Freezing one spin at a time: a lower bound for an 11-site piece of the triangular lattice in the attractive Hubbard model

The sites, with one orbital each, lie on a triangular grid:

             1
   2   3   4   5   6   7
 8   9          10  11

The 16 nearest-neighbour bonds are 2–3–4–5–6–7, 8–9, 10–11, 1–4, 1–5, 2–8, 2–9, 3–9, 5–10, 6–10, 6–11 and 7–11. The Hamiltonian is H = −t Σ hᵢⱼ + U Σ nᵢ↑nᵢ↓, where hᵢⱼ = Σσ (c†ᵢσ cⱼσ + h.c.) hops along a bond. Here t = 1 and U = −2, so energies are in units of t.

We bound E₀, the lowest energy of this finite lattice model with eight electrons, from below using only 11×11 matrices.

Bounds are rounded outwards (lower ones down, upper ones up), unless marked “about”. Gaps and percentages come from the printed numbers.

The one-electron levels are −3.126, −2.647, −1.810, −0.366, 0, 0.688, 1 (twice), 1.537, 1.724 and 2, so eight free electrons close a shell below a gap of 0.366. Minimizing the one-body part and the interaction separately gives about −23.90. From above, the best determinant found gives −19.000 and a Lanczos vector of spin 0 over 108,900 determinants gives E₀ ≤ −19.520, a correlation energy of 0.520.

Every multiplet has a state with four electrons of each spin. Write H = H↑ + H↓, where H↑ has the up spins' one-body terms and half of the interaction. The down electrons don't move in H↑ (a Falicov–Kimball model), so its minimum is found by freezing them on four sites, lowering those by 1, and filling the lowest four levels. H↓ has the same minimum. There are 330 patterns, in 246 symmetry classes, and all were bounded in interval arithmetic in 0.01 s. These are the lowest eight and the highest two. A bond is cut if just one of its ends holds a frozen electron.

frozen on | equivalent patterns | bonds cut | moving electrons there | energy ≥
{3, 5, 8, 11} | 1 | 12 | 2.38 | −9.9846
{2, 4, 7, 10} | 2 | 11 | 2.36 | −9.9732
{3, 4, 5, 8} | 1 | 8 | 2.24 | −9.9707
{4, 5, 7, 10} | 1 | 8 | 2.23 | −9.9624
{3, 5, 6, 8} | 1 | 11 | 2.33 | −9.9523
{3, 5, 7, 8} | 1 | 11 | 2.28 | −9.9228
{1, 3, 6, 8} | 1 | 11 | 2.36 | −9.9159
{3, 4, 8, 11} | 1 | 9 | 2.25 | −9.9141
{2, 6, 9, 11} | 1 | 9 | 1.70 | −9.3932
{1, 2, 6, 9} | 1 | 10 | 1.63 | −9.3683

With {3, 5, 8, 11} frozen, the filled levels are −3.545, −3.086, −2.204 and −1.149, and the next is −0.231. No pattern cuts more than its 12 bonds. Before rounding, the filled levels add up to the table's first energy, so E₀ ≥ 2×(−9.9846) = −19.9692. That closes 90% of the distance from −23.90 to the upper bound and leaves 86% of the correlation energy.

Nothing yet makes the frozen and the moving electrons share one density, as the two spins do at Sᶻ = 0 in any multiplet. Adding Σ wᵢ(nᵢ↑ − nᵢ↓) to H↑ and subtracting it from H↓ leaves H unchanged, and keeps the halves mirror images. A moving electron now pays wᵢ and a frozen one −wᵢ. The table gives mean densities per spin and site for the pattern above, each rounded on its own, and tuned values of w, with w₁ = 0.

equivalent sites | frozen | moving | trial state | w
1 | 0 | 0.21 | 0.27 | 0
2, 9 | 0 | 0.25 | 0.31 | 0.07
3 | 1 | 0.68 | 0.44 | −0.13
4 | 0 | 0.30 | 0.45 | −0.13
5 | 1 | 0.55 | 0.43 | −0.05
6 | 0 | 0.25 | 0.30 | 0.05
7 | 0 | 0.18 | 0.45 | −0.09
8 | 1 | 0.66 | 0.37 | −0.15
10 | 0 | 0.19 | 0.35 | −0.14
11 | 1 | 0.48 | 0.31 | 0.01

lowest patterns now | bonds cut | filled levels' sum ≥ | Σw over the pattern | energy ≥
{1, 2, 7, 10} | 10 | −10.0821 | −0.16 | −9.9221
{2, 4, 7, 10} | 11 | −10.2102 | −0.29 | −9.9202
{2, 4, 6, 7} | 10 | −10.0199 | −0.1 | −9.9199
{1, 3, 6, 8} | 11 | −10.1498 | −0.23 | −9.9198
{2, 3, 5, 11} | 11 | −10.0197 | −0.1 | −9.9197
{3, 5, 6, 8} | 11 | −10.1989 | −0.28 | −9.9189

So E₀ ≥ 2×(−9.9221) = −19.8442, and the gap shrinks by 28%, to 62% of the correlation energy. For other U and electron numbers N the same steps give:

U | N | a lowest pattern at w = 0 | bonds cut | E₀ ≥ | with tuned w | E₀ ≤ (determinant)
−4 | 8 | {3, 5, 8, 11} | 12 | −25.218 | −25.029 | −22.834
0.5 | 8 | {1, 2, 6, 9} | 10 | −15.313 | −15.233 | −15.155
2 | 8 | {1, 2, 7, 10} | 10 | −13.931 | −13.750 | −13.053
4 | 8 | {1, 2, 7, 10} | 10 | −12.713 | −12.427 | −10.701
8 | 8 | {1, 2, 7, 10} | 10 | −11.284 | −10.906 | −7.758
16 | 8 | {1, 2, 7, 10} | 10 | −10.012 | −9.608 | −5.961
−2 | 2 | {6} | 4 | −6.855 | −6.709 | −6.604
−2 | 4 | {2, 6} | 7 | −12.858 | −12.645 | −12.410
−2 | 6 | {2, 4, 6} | 10 | −17.519 | −17.302 | −16.888
−2 | 10 | {1, 3, 7, 8, 10} | 12 | −22.178 | −21.532 | −20.952
−2 | 12 | {1, 3, 5, 7, 8, 11} | 12 | −22.825 | −22.407 | −21.636
−2 | 14 | {1, 3, 4, 5, 7, 8, 11} | 9 | −23.305 | −22.972 | −22.241